Weighted cluster bounds for the Hubbard model with exchange on the sawtooth chain at n = 3/2

Spin-½ electrons move on an infinite one-dimensional lattice with sites A and B in each cell. Each cell's bonds, with the far end's cell offset in brackets, are of two types:
  α (base): A–A(1), with t = 1, J = 0.4
  β (teeth): A–B, B–A(1), with t = 2, J = 1.6
Coordination numbers are 4 for A, and 2 for B.

  H = Σ_bonds [−t T_ij + J S_i·S_j] + Σ_sites U d_i,

with T_ij = Σ_σ (c†_iσ c_jσ + h.c.), n_i = n_i↑ + n_i↓, d_i = n_i↑ n_i↓ and S_i the spin at i. Here U = 12. There are n = 3/2 electrons per site, or 3 per cell, and e is the ground-state energy per site. How well do clusters of 2 to 8 sites bound e from below?

Bounds are rounded outwards (lower ones down, upper ones up), and levels are rounded down unless marked “about”. Unless stated otherwise, gaps and percentages come from the printed numbers.

Single bonds. Sharing each site's terms equally among its bonds writes H − μ Σ n_i, with μ = 15.8, as a sum of two-site operators h.
  α, 1 per cell (1 = A, 2 = A): h = −T_12 + 0.4 S_1·S_2 + 3(d_1 + d_2) − 3.95(n_1 + n_2). Its covalent and even ionic singlets form [[−8.2, −2], [−2, −4.9]]. With N = 0 to 4 electrons the lowest levels are 0, −4.95, −6.55 − 0.05√2689 ≥ −9.1428, −9.85 and −9.8.
  β, 2 per cell (1 = A, 2 = B): h = −2 T_12 + 1.6 S_1·S_2 + 3 d_1 + 6 d_2 − 3.95 n_1 − 7.9 n_2. Its covalent and two ionic singlets form [[−13.05, −2√2, −2√2], [−2√2, −4.9, 0], [−2√2, 0, −9.8]]. The levels are 0, −8.7359, −15.2805, −15.3307 and −14.7.
A cell has ⟨Σ n_i⟩ = 3, so e ≥ [−9.85 + 2 × (−15.3307) + 15.8 × 3]/2 = 3.4443.

Upper bounds come from trial states. Uncorrelated sites, filled at random so as to minimize just the on-site terms, have energy 6. A Hartree–Fock state (local spins up to 0.29, a net spin of 0.25 per site) gives e ≤ 4.7208. Matrix-product states of bond dimension 16, 40 and 100 give e ≤ 4.6089, 4.6080 and 4.6078. A gap is the distance from a lower bound to 4.6078, relative to the energy 6 − 4.6078 = 1.3922 gained over the uncorrelated sites.

Anderson's clusters. Averaging a ground state over the lattice's symmetries keeps its energy and gives equivalent terms equal means. So if a cluster operator h has the same total coefficient, for each type of term, as one cell of H − μ Σ n_i, then 2e − 3μ = ⟨h⟩, which is at least the lowest level λ of h over all sectors of particle number and Sᶻ. Each bound has its own best μ, and a cluster's means refer to a mixture of the lowest states of h with the right density. The table gives the lower bound on e when each total is shared equally, and when the shares are optimized. Sites are named by position, so B1 is site B of cell 1.
row | sites | shape | bonds | largest sector | equal weights | optimized | gap | seconds
(a) | A0 B0 A1 | triangle | 1α 2β | 9 | 4.5233 | 4.5233 | 6.1% | <0.1
(b) | A0 B0 A1 B1 | triangle, one dangling site | 1α 3β | 36 | 4.3422 | 4.5263 | 5.9% | 0.1
(c) | A0 B0 A1 B1 A2 | two triangles | 2α 4β | 100 | 4.5234 | 4.5715 | 2.6% | 0.1
(d) | A0 B0 A1 B1 A2 B2 | two triangles, one dangling site | 2α 5β | 400 | 4.4685 | 4.5801 | 2.0% | 0.7
(e) | A0 B0 A1 B1 A2 B2 A3 | three triangles | 3α 6β | 1225 | 4.5404 | 4.5887 | 1.4% | 1
(f) | A0 B0 A1 B1 A2 B2 A3 B3 | three triangles, one dangling site | 3α 7β | 4900 | 4.5002 | 4.5891 | 1.3% | 26
With equal weights (b), (d) and (f) each lose to some smaller cluster. Optimized, (c) with 5 sites beats every equal-weight row.

Number the sites as listed, from 1. Row (b) has bonds α 13, β 12 23 34. Its optimized weights, at μ = 14.34, round to
  h = −T_13 − 2 T_12 − 1.34 T_23 − 0.66 T_34 + 0.4 S_1·S_3 + 3.17 S_1·S_2 − 0.32 S_2·S_3 + 0.35 S_3·S_4 + 4.79 d_1 + 7.21 d_3 + 10.21 d_2 + 1.79 d_4 − 6.55 n_1 − 7.79 n_3 − 12.27 n_2 − 2.07 n_4.
With 0, 1, 2, … electrons the lowest levels are about 0.00, −13.35, −24.04, −30.86, −33.58, −33.966, −33.967, −33.955, −33.36. The proved minimum gives e ≥ [−33.9674 + 14.34 × 3]/2 = 4.5263.

Row (c) has bonds α 13 35, β 12 23 34 45. Its optimized weights, at μ = 14.08, round to
  h = −(T_13 + T_35)/2 − 1.75(T_12 + T_45)/2 − 2.25(T_23 + T_34)/2 + 0.4(S_1·S_3 + S_3·S_5)/2 + 1.66(S_1·S_2 + S_4·S_5)/2 + 1.54(S_2·S_3 + S_3·S_4)/2 + 3.87(d_1 + d_5)/2 + 8.13 d_3 + 12(d_2 + d_4)/2 − 4.84(n_1 + n_5)/2 − 9.24 n_3 − 14.08(n_2 + n_4)/2.
The levels are about 0.00, −10.21, −18.70, −25.51, −29.25, −31.75, −32.83, −33.097, −33.097, −32.86, −32.32. The proved minimum gives e ≥ [−33.0972 + 14.08 × 3]/2 = 4.5714. A separate certificate, not shown, has less rounded coefficients, and its own minimum over all particle numbers gives 4.5715.

Row (d) has bonds α 13 35, β 12 23 34 45 56. Its optimized weights, at μ = 14.08, round to
  h = −0.37 T_13 − 0.63 T_35 − 0.57 T_12 − 0.83 T_23 − 1.27 T_34 − 1.15 T_45 − 0.18 T_56 + 0.17 S_1·S_3 + 0.23 S_3·S_5 + 0.66 S_1·S_2 + 0.57 S_2·S_3 + 0.91 S_3·S_4 + 0.92 S_4·S_5 + 0.14 S_5·S_6 + 0.74 d_1 + 6.66 d_3 + 4.6 d_5 + 4.18 d_2 + 7.45 d_4 + 0.37 d_6 − 1.11 n_1 − 7.7 n_3 − 5.27 n_5 − 4.95 n_2 − 8.7 n_4 − 0.43 n_6.
The levels are about 0.00, −9.98, −18.82, −24.23, −29.49, −31.21, −32.29, −32.78, −33.066, −33.080, −33.069, −32.83, −32.32. The proved minimum gives e ≥ [−33.0799 + 14.08 × 3]/2 ≥ 4.5800. A separate certificate with less rounded coefficients gives 4.5801.

Row (e) has bonds α 13 35 57, β 12 23 34 45 56 67. In its certificate, at μ = 14.11, h is the sum over rows of the coefficient times the average of the operators.
operators | equal share | mean at equal shares (uncertified) | optimized coefficient, rounded
T_ij on α bonds, total −1:
  T_13, T_57 | 2/3 | −0.46 | −0.48
  T_35 | 1/3 | −0.19 | −0.52
T_ij on β bonds, total −4:
  T_12, T_67 | 1/3 | 0.75 | −0.79
  T_23, T_56 | 1/3 | 0.83 | −1.15
  T_34, T_45 | 1/3 | 0.78 | −2.06
d_i on A, total 12:
  d_1, d_7 | 1/2 | 0.70 | 1.56
  d_3, d_5 | 1/2 | 0.36 | 10.44
d_i on B, total 12:
  d_2, d_6 | 2/3 | 0.47 | 5.83
  d_4 | 1/3 | 0.53 | 6.17
S_i·S_j on α bonds, total 0.4:
  S_1·S_3, S_5·S_7 | 2/3 | −0.13 | 0.2
  S_3·S_5 | 1/3 | −0.07 | 0.2
S_i·S_j on β bonds, total 3.2:
  S_1·S_2, S_6·S_7 | 1/3 | −0.02 | 0.72
  S_2·S_3, S_5·S_6 | 1/3 | −0.19 | 0.78
  S_3·S_4, S_4·S_5 | 1/3 | −0.07 | 1.7
n_i on A, total −14.11:
  n_1, n_7 | 1/2 | 1.70 | −2.03
  n_3, n_5 | 1/2 | 1.35 | −12.08
n_i on B, total −14.11:
  n_2, n_6 | 2/3 | 1.46 | −6.83
  n_4 | 1/3 | 1.52 | −7.28
The levels are about 0.00, −8.45, −16.09, −21.34, −25.24, −28.79, −30.53, −31.74, −32.64, −32.97, −33.152, −33.153, −33.116, −32.85, −32.44. The proved minimum gives e ≥ [−33.1534 + 14.11 × 3]/2 = 4.5883. A separate certificate with less rounded coefficients gives 4.5887. Equal weights let ⟨n_1⟩ exceed ⟨n_3⟩ by 0.35, and the optimum brings both to about 1.48.

Reweighting (e) gains 0.0483, or 72% of its gap at equal weights. By the unrounded bounds of separate runs, reweighting only S_i·S_j gives 71% of that gain, only n_i gives 66%, only d_i gives 65% and only T_ij gives 19%. Reweighting all but S_i·S_j gives 98%, all but n_i gives 90%, all but d_i gives 92% and all but T_ij gives 89%.

The gap 0.0191 of (e) splits among the terms of H by the difference of their uncertified means:
term | coefficient per site | mean in the bound | in the best trial state | part of the gap
T_ij on α bonds | −0.5 | −0.37969 | −0.29730 | −0.04120
T_ij on β bonds | −2 | 0.76520 | 0.73848 | 0.05344
d_i on A | 6 | 0.48511 | 0.46125 | −0.14316
d_i on B | 6 | 0.52829 | 0.55155 | 0.13956
S_i·S_j on α bonds | 0.2 | −0.12434 | −0.11861 | 0.00115
S_i·S_j on β bonds | 1.6 | −0.07887 | −0.07310 | 0.00923
These approximate parts add up to 0.01902.

Result: 4.5891 ≤ e ≤ 4.6078, a gap of 1.3%. The lower bound comes from row (f), by a separate certificate that is not shown. The best mean-field energy found, 4.7208, is too high by 0.1130 to 0.1317.